A two-dimensional acceptor with heavy–light hole mixing

In effective atomic units H = ½p² + 0.3[(p_x² − p_y²)σ_x + 2p_xp_yσ_y] − ½σ_z − 1/r, with Pauli matrices σ for the two hole subbands. Enclose E, the second level with F_z = L_z + σ_z = 3, in the 2D continuum.

Bounds are rounded outwards (lower ones down, upper ones up), and each ε up to which W ≥ 0 is proved is rounded down. Gaps and percentages come from the printed numbers.

The bands' inverse masses are 0.4 and 1.6. At p = 0 the states σ_z = 1, −1 have energies −0.5 and 0.5, so the lowest edge is E₀ = −0.5. The kinetic energy is ½p·Gp for a 4×4 matrix G, whose symmetric choice has eigenvalues −0.2, 1 (×2) and 2.2. The momenta commute, so 0.6iε_abσ_z can be added to G_ab for free, which makes them 0.4 (×3) and 2.8.

The kinetic energy is at least 0.2p², and the sector's second Coulomb level has n = 7/2, so E ≥ −1/(2·0.4·3.5²) − 0.5 ≥ −0.60205.

To prove E ≥ ε, show that H − ε has at most one negative eigenvalue. For a share t of the kinetic energy, write H − ε = [t(p² + λ²)/2 − 1/r] + W. The bracket is diagonal in the Sturmians, which are Coulomb functions with the common exponent λ and ⟨1/r⟩ = 1. Its entries are tλn − 1, with n = radial nodes + |m| + ½, so only the first few are negative. W is a sum of squares ‖Xψ‖². Projecting each Xψ on a few Sturmians can only lower it, and leaves a finite matrix (Bazley–Fox).

Take t = 0.39, λ = 0.63 and ε = −0.5774, so that W = ½p·(G − 0.39)p + diag(0.0000045, 1.0000045). Drop the last term, which is positive. Let c₁ to c₈ be ψ's coefficients on (n, m, spin) = (5/2, 2, ↑), (7/2, 2, ↑), (9/2, 2, ↑), (9/2, 4, ↓), (11/2, 2, ↑), (11/2, 4, ↓), (13/2, 2, ↑), (13/2, 4, ↓). The bracket is nonnegative on all others, and on these it gives
  −0.38575c₁² − 0.14005c₂² + 0.10565c₃² + 0.10565c₄² + 0.35135c₅² + 0.35135c₆² + 0.59705c₇² + 0.59705c₈².
Projected on n ≤ 11/2, the term in p·(G − t)p adds
  0.4747(c₁ + 0.4152c₂ − 0.08330c₃ − 1.311c₄ − 0.1555c₅ − 0.5343c₆ − 0.07997c₇ − 0.2172c₈)²
  + 0.5351(c₂ + 0.4213c₃ + 0.07831c₄ − 0.3746c₅ − 1.287c₆ − 0.1926c₇ − 0.5232c₈)²
  + 0.4907(c₃ + 0.1859c₄ + 0.008016c₅ + 0.002276c₆ − 0.4572c₇ − 1.242c₈)²
  + 0.02747(c₄ + 0.2552c₆ − 0.03496c₈)²
  + 0.009411(c₅ + (10√3/61)c₆ + (√2/2)c₇ + (10√15/61)c₈)²
  + 0.02391(c₆ + (√5/5)c₈)²
  + 0.003150(c₇)²
  + 0.01869(c₈)².
The sum has the diagonal 0.0890, 0.477, 0.695, 0.969, 0.447, 1.40, 0.730, 1.55. Eliminating c₈ down to c₁ gives the pivots 1.55, 0.654, 1.28, 0.382, 0.904, 0.308, 0.0062, −0.344. With only one negative pivot, E ≥ −0.5774.

Now every square is projected on n ≤ N + 1. The upper bound is Rayleigh–Ritz's on n ≤ N, with its own λ, and both are checked in interval arithmetic.
N | functions | λ | t | lower | upper | gap/binding | seconds, given λ
7/2 | 2 | 0.55 | 0.39 | −0.575 | −0.5406 | 0.79 | 0.05
9/2 | 4 | 0.6 | 0.32 | −0.561 | −0.5408 | 0.46 | 0.05
13/2 | 8 | 0.5 | 0.35 | −0.5451 | −0.54288 | 0.051 | 0.06
17/2 | 12 | 0.6 | 0.24 | −0.54361 | −0.543355 | 0.0059 | 0.06
23/2 | 18 | 0.6 | 0.24 | −0.543457 | −0.5434368 | 4.6e-4 | 0.06
31/2 | 26 | 0.6 | 0.24 | −0.5434465 | −0.54344409 | 5.5e-5 | 0.05
43/2 | 38 | 0.8 | 0.13 | −0.543444841 | −0.543444751 | 2.1e-6 | 0.06
59/2 | 54 | 1 | 0.086 | −0.5434447738 | −0.5434447689 | 1.1e-7 | 0.07
The binding energy obeys 0.0434447689 ≤ E₀ − E ≤ 0.0434447738, and relative gaps use its lower end. The earlier lower bounds fall short of the best upper one by 135% (heaviest mass) and 78% (the worked projection).

At N = 31/2 and λ = 0.6, a small t leaves more Sturmians with tλn < 1, and a large t makes W ≥ 0 fail sooner:
t | 1/(tλ) | W ≥ 0 is proved up to ε = | lower
0.02 | 83.3 | −0.50360 | none found
0.06 | 27.8 | −0.51080 | none found
0.1 | 16.7 | −0.51800 | −0.5434485
0.24 | 6.94 | −0.54320 | −0.5434465
0.31 | 5.38 | −0.55580 | −0.5559

The best Ritz function's moments (uncertified) are ⟨1/r⟩ ≈ 0.0926, ⟨r⟩ ≈ 15.2, ⟨p²⟩ ≈ 0.107 and ⟨σ_z⟩ ≈ 0.994. The weights of abs(m) = 2 and 4 are 0.9972 and 0.0028.

Other levels, bounded the same way:
sector | level | lower | upper | level − E ≥ | ≤
F_z = 1 | 1 | −3.28838 | −3.28788 | −2.74494 | −2.74443
F_z = 0 | 1 | −0.798726 | −0.798706 | −0.255282 | −0.255261
F_z = 2 | 1 | −0.762679 | −0.762677 | −0.219235 | −0.219232
F_z = 3 | 1 | −0.584806 | −0.584802 | −0.041362 | −0.041357

Varying the coefficient of −σ_z:
coefficient of −σ_z | E₀ | binding at least | at most
0 | 0 | 0.074329 | 0.074330
0.25 | −0.25 | 0.046372 | 0.046373
0.5 | −0.5 | 0.043444 | 0.043445
1 | −1 | 0.042075 | 0.042076
2 | −2 | 0.041430 | 0.041432